Onsager's bound for 50 ions in a quartic trap

50 classical point ions move in three dimensions, each of charge q = 1. A pair at distance r has the energy qq′/r, and the trap gives each particle ρ⁴/4 − ρ²/2, where ρ is its distance from the centre. Enclose the lowest energy E₀.

Bounds are rounded outwards (lower ones down, upper ones up). Gaps come from the printed bounds.

Onsager's idea is to smear each charge over a ball of radius a. By Newton's theorem that can only lower the repulsions, and it adds the self-energy 3q²/(5a). The result is a charged fluid, whose energy is convex in its density, so it can't lie below the fluid's equilibrium.

Averaging over the ball takes ρ² to ρ² + (3/5)a² and ρ⁴ to ρ⁴ + 2a²ρ² + (3/7)a⁴. With a = 0.57 (the best in a scan by steps of 0.01), a ball in the well W = ρ⁴/4 − 1.3249ρ²/2 thus has the true trap energy minus 0.11783. In equilibrium Gauss's law puts the charge y = ρ²W′ = ρ⁵ − 1.3249ρ³ within ρ, so the fluid runs from ρ = 1.151 to R = 2.31457, where y = 50. Its energy ∫ (y/ρ + W) dy is the rise of 0.694444ρ⁹ − 2.1293ρ⁷ + 1.57982ρ⁵ between them, which is 671.187 with the unrounded edges and coefficients. Correcting 50 trap energies, and removing 50 self-energies of 1.0526, gives E₀ ≥ 624.44. These other radii do worse:
a | coefficient of ρ²/2 | inner edge | outer edge | self-energy | lower bound
0.27 | −1.0729 | 1.036 | 2.289 | 2.2222 | 586.1
0.37 | −1.1369 | 1.066 | 2.296 | 1.6216 | 611.0
0.47 | −1.2209 | 1.105 | 2.304 | 1.2766 | 621.5
0.67 | −1.4489 | 1.204 | 2.327 | 0.8955 | 622.5
0.77 | −1.5929 | 1.262 | 2.342 | 0.7792 | 617.0
0.97 | −1.9409 | 1.393 | 2.378 | 0.6186 | 598.4

The best of 300 numerical descents gives 624.44 ≤ E₀ ≤ 626.79. Its particles lie at these ρ:
fluid | crystal | 2a | median distance to the nearest particle
1.15–2.31 | 50 at 1.95–1.96 | 1.14 | 0.99

Overlapping balls account for 2.6% of the gap (uncertified, from unrounded values): 132 pairs within 1.14, the closest at 0.97. The rest is the smeared crystal's energy above the fluid's. Relative to the correlation energy, 76.39, by which the crystal undercuts the 703.18 of a fluid in the true trap, the gap is 3.1%.